Sturmian bounds for H₅⁴⁺ as a centred trigonal pyramid

Nucleus 1 (charge 1) is at (0,0,0); nuclei 2–4 (charge 1) are at height z = 0, 4 from the z axis, at azimuths 0°, 120° and 240°; nucleus 5 (charge 1) is at (0,0,2.4). They are held fixed. An electron in ℝ³, at distances r₁, …, r₅ from them, has H = −½Δ − 1/r₁ − … − 1/r₅ in atomic units. We enclose its ground energy E.

Bounds are rounded outwards (lower ones down, upper ones up), and the ratios Mv/v up for E's lower bound and down for its upper one. Gaps and percentages of −E come from the printed bounds.

The point group C₃v makes the sites within {2–4} equivalent. The table gives the distances Rᵢⱼ, the potential of the other charges Zⱼ, and ⟨H⟩ (rounded up) in each nucleus's own 1s orbital. Distances, overlaps and matrices are shown rounded, but used unrounded.
site | to 1 | to 2 | to 3 | to 4 | to 5 | Σ Zⱼ/Rᵢⱼ | 1s energy
1 | 0 | 4 | 4 | 4 | 2.4 | 1.17 | −1.65
2 | 4 | 0 | 6.93 | 6.93 | 4.66 | 0.753 | −1.25
5 | 2.4 | 4.66 | 4.66 | 4.66 | 0 | 1.06 | −1.54
Site 1 gives E ≤ −1.65, and merging all 5 units of charge gives E ≥ −12.5.

In the inner product of −½Δ + k²/2, k/rᵢ = Σₙ Pᵢₙ/n, where Pᵢₙ projects on the n² Sturmians of shell n about site i (hydrogen orbitals, all with exponent k). So H ≥ −k²/2 exactly when K = Σ ZᵢPᵢₙ/n is at most k (Birman–Schwinger). Past shell N, replacing 1/n by 1/(N+1) raises K and gives a lower bound on E, while replacing it by 0 gives an upper bound. As Σₙ Pᵢₙ = 1, either leaves a finite matrix.

For N = 1, K ≤ 2.5 + ½Σ ZᵢPᵢ₁, and that sum's nonzero eigenvalues are those of Mᵢⱼ = S(Rᵢⱼ)Zⱼ, with the overlap S(R) = (1+kR)e^(−kR). For a positive v, the top one lies between the least and greatest (Mv)ᵢ/vᵢ (Collatz–Wielandt). At k = 3.05, S(2.4) = 0.0055 and the rest are under 0.0005. With v = 1 the greatest ratio is 1.006. So K ≤ 2.5 + 1.006/2 ≤ 3.05, and E ≥ −4.65125.
For the upper bound, K ≥ Σ ZᵢPᵢ₁. At k = 1.22, S(2.4) = 0.210, S(4) = 0.045, S(4.66) = 0.023 and S(6.93) = 0.0020. Here are M, with its columns summed over equivalent sites, and a v:
M | 1 | 2–4 | 5 | v | Mv/v
1 | 1 | 0.134 | 0.210 | 4 | 1.243
2 | 0.045 | 1.004 | 0.023 | 1 | 1.273
5 | 0.210 | 0.068 | 1 | 4 | 1.227
So K reaches 1.227 ≥ 1.22, and E ≤ −0.7442.

More shells, with k tuned, give these bounds in interval arithmetic. Only functions invariant under C₃v are needed, as the ground state is positive.
N | functions | tail 5/(N+1) | lower | upper | gap/(−E) | time
1 | 3 | 5/2 | −4.51 | −0.75 | 218% | 40 ms
2 | 10 | 5/3 | −2.77 | −0.98 | 104% | 40 ms
3 | 22 | 5/4 | −2.14 | −1.20 | 54% | 30 ms
4 | 42 | 1 | −1.89 | −1.40 | 28% | 40 ms
6 | 110 | 5/7 | −1.765 | −1.676 | 5.1% | 70 ms
8 | 228 | 5/9 | −1.745 | −1.710 | 2.0% | 0.2 s
12 | 664 | 5/13 | −1.736 | −1.724 | 0.69% | 1.2 s
16 | 1458 | 5/17 | −1.7330 | −1.7278 | 0.30% | 5.7 s
17 | 1725 | 5/18 | −1.7327 | −1.7283 | 0.25% | 7.5 s
From N = 8 to 17 the gap falls like N^−2.8. The upper bound passes site 1's −1.65 by N = 6. An uncertified Ritz calculation in 251 Gaussians gives −1.7310.

A cut only misprices the weight beyond it. Here, uncertified, are the N = 17 trial state's weights ⟨Pᵢₙ⟩ in percent, the Gaussians' ⟨1/rᵢ⟩ = −∂E/∂Zᵢ, and the same derivative of the N = 2 lower bound.
site | n=1 | 2 | 3 | 4 | 5 | 6 | 7 | n>7 | ⟨1/rᵢ⟩ | at N=2
1 | 51.1 | 28.5 | 13.1 | 4.0 | 1.3 | 0.7 | 0.3 | 1.0 | 0.865 | 1.52
2 | 0.3 | 1.2 | 6.1 | 20.1 | 33.1 | 22.8 | 5.9 | 10.5 | 0.243 | 0.753
5 | 28.2 | 27.1 | 25.8 | 12.5 | 2.1 | 1.5 | 0.8 | 2.0 | 0.661 | 1.52
So ⟨−½Δ⟩ ≈ −1.731 + 0.865 + 3×0.243 + 0.661 ≈ 0.52. Cutting only some sites from 12 shells to 2 drops the lower bound from −1.736 to −2.513 for {2–4} (45% of −E), −1.776 for {5} (2.3%) and −1.754 for {1} (1.0%).

Changing the charge of {5}, at N = 12:
charge | E
0.25 | [−1.365, −1.353]
0.5 | [−1.472, −1.461]
0.75 | [−1.5907, −1.5807]
1 | [−1.736, −1.724]
1.25 | [−1.941, −1.918]
1.5 | [−2.247, −2.196]
E is concave in it, with slope −⟨1/r₅⟩. So the chords from 1 to 0.75 and 1.25 prove 0.53 ≤ ⟨1/r₅⟩ ≤ 0.868.